Second-order bounds on the Be–Ga spin correlation in BeGa

BeGa has a bond of 2.41 Å, with z pointing from Be to Ga. Ĥ is the Coulomb Hamiltonian of 5 electrons (30 more are frozen) in 8 orbitals: 8σ² 9σ² 4π¹ of Hartree–Fock (ROHF) in cc-pVTZ, and the 5 virtual combinations closest to the ANO-RCC-MB space. Its rounded integrals define a finite-basis problem, not the continuum one. Energies are in Eh, with totals counted from E(ROHF) = −1937.829 Eh. The spin-averaged Fock levels are 8σ −0.475 (68% on Ga), 9σ −0.283 (52% on Be), 4π −0.085/0.025, 10σ 0.025 (63% on Be), 5π 0.129/0.138 and 11σ 0.316 (52% on Be). Percentages are uncertified weights of orbitals on atoms and, below, of vectors in excitations i → a of the ROHF determinant (only the largest are listed).

ψ is the lowest of 252 ²B₁ states (in C₂v), and A is the Be–Ga spin correlation, the scalar product of the valence spins on the two atoms. Operators are projected on these states. Atomic orbitals are the valence ANO-RCC-MB functions, projected on the active orbitals and Löwdin-orthogonalized. Enclose ⟨A⟩ in ψ with a width quadratic in the error of the trial states φ: Ritz vectors in the Hartree–Fock determinant's Krylov spaces. A sharp floor under the second level may be used. Bounds are rounded outwards. Widths are taken from the printed bounds; other table entries, intermediate steps and diagnostics use unrounded values.

As exceptions, shares of the width and ratios quoted in the text come from the printed numbers. The bound s on the sine of φ's angle to ψ is rounded up.

On the ²B₁ states, verified factorizations give A₋ = −2.5 ≤ A ≤ A₊ = 0. The second ²B₁ level (65% 9σ → 10σ), rounded down, is β = 0.014. A verified Cholesky factorization of Ĥ − β plus a rank-one term proves that only ψ lies below it (this step needs the whole matrix, and is not timed below). Let E and a be the means in φ, r = (Ĥ − E)φ, σ = ‖r‖ and f = (A − a)φ. By Temple and Eckart, the sine of φ's angle to ψ is at most s = σ/√(σ² + (β − E)²).

For x ⊥ φ, subtracting [Ĥ, |x⟩⟨φ| − |φ⟩⟨x|] from A leaves ⟨A⟩ unchanged since ψ is an eigenstate (the hypervirial theorem). In φ, the mean becomes a′ = a − 2⟨r, x⟩ and the spread ρ = ‖f − Kx‖, where K is Ĥ − E projected off φ. Splitting ψ along and across φ then puts ⟨A⟩ between a′ ∓ 2sρ + s²(A∓ − a′ ∓ 2σ‖x‖), and solving Kx ≈ f removes the term linear in s.

Krylov 8 has E = −0.0670 and σ = 0.004233, so s = 0.004233/√(0.004233² + 0.0810²) < 0.0523. It has a = −0.53978, ‖f‖ = 0.7252 and ⟨r, f⟩ = 0.000406. On f, K has mean 0.39539 and root mean square 0.48852, so the best multiple is x = (0.39539/0.48852²) f = 1.66 f, with ρ = 0.7252×√(1 − (0.39539/0.48852)²) ≈ 0.426. With x minimizing ρ among m vectors f, Kf, …:
m | ms | ρ | ‖x‖ | a′ | 2sρ | lower | upper
0 | – | 0.725 | 0 | −0.53978 | 0.0757 | −0.63 | −0.46
1 | 0.4 | 0.426 | 1.20 | −0.54113 | 0.0445 | −0.591 | −0.495
2 | 2 | 0.251 | 2.14 | −0.54218 | 0.0263 | −0.574 | −0.514
4 | 3 | 0.0858 | 2.92 | −0.54349 | 0.00895 | −0.558 | −0.532
8 | 5 | 0.0238 | 3.15 | −0.54463 | 0.00249 | −0.553 | −0.540
16 | 6 | 0.000999 | 3.20 | −0.54513 | 0.000104 | −0.5507 | −0.5434

At m = 16 the bounds are −0.54513 − 0.000104 − 0.00272×(1.955 + 0.027) and −0.54513 + 0.000104 + 0.00272×(0.545 + 0.027). The two terms in ρ are then 2.8% of the width, against 89% at m = 0. The last x is 21% 8σ → 10σ, 17% 9σ² → 10σ² and 15% 9σ 4π → 10σ 5π, and its largest contributions to a′ − a are −0.0034 (9σ → 10σ) and −0.0014 (8σ → 10σ).

Diagonalization gives −0.54520, from which these errors are counted. Each row uses the first m within 15% of its best width (before clipping to A's range), and the last column divides its width by 0.129, the distance from ROHF's −0.416 to the uncertified true −0.545 (A₋ or A₊ marks a bound no better than that):
φ | dimension | σ | s | error of a | of the last a′ | width at m = 0 | m used | lower | upper | relative width
ROHF | 1 | 0.180 | 0.998 | 0.13 | −0.11 | 2.5 | 0 | A₋ | A₊ | 19
Krylov 2 | 2 | 0.0895 | 0.799 | 0.095 | 0.0010 | 2.5 | 4 | −2.3 | A₊ | 18
Krylov 4 | 4 | 0.0293 | 0.346 | 0.066 | 0.0030 | 1.2 | 8 | −0.82 | −0.44 | 2.9
Krylov 6 | 6 | 0.0131 | 0.161 | 0.024 | 0.00049 | 0.53 | 16 | −0.598 | −0.528 | 0.54
Krylov 8 | 8 | 0.00423 | 0.0523 | 0.0054 | 6.1×10⁻⁵ | 0.17 | 16 | −0.5507 | −0.5434 | 0.057
Krylov 12 | 12 | 0.00139 | 0.0173 | −0.00018 | 7.3×10⁻⁶ | 0.052 | 16 | −0.54581 | −0.54499 | 0.0064

For ROHF the commutator gains less than 15%. From Krylov 2 to Krylov 12, s falls 46-fold, the plain width 48-fold and the corrected one 2800-fold. The ROHF value, −0.415778, is first excluded by Krylov 4, and Krylov 12 proves that correlation in this space lowers ⟨A⟩ by 0.12921 to 0.13004. ⟨A⟩ is negative, as Krylov 4 is the first to prove.

Changing Be–Ga from 2.41 Å, with new orbitals, Krylov 12 gives:
Be–Ga | ROHF | range | s | m | ρ | a′ | lower | upper
2.10 Å | −0.52 | [−2.5, 0] | 0.025 | 16 | 0.00064 | −0.6985 | −0.6996 | −0.6980
2.80 Å | −0.26 | [−2.5, 0] | 0.017 | 16 | 0.00077 | −0.33133 | −0.33198 | −0.33121
3.30 Å | −0.12 | [−2.5, 0] | 0.011 | 16 | 0.00043 | −0.13013 | −0.13039 | −0.13010
3.90 Å | −0.04 | [−2.5, 0] | 0.0042 | 16 | 9.3×10⁻⁵ | −0.038231 | −0.038274 | −0.038229

So ⟨A⟩ rises at each step from 2.10 Å to 3.90 Å.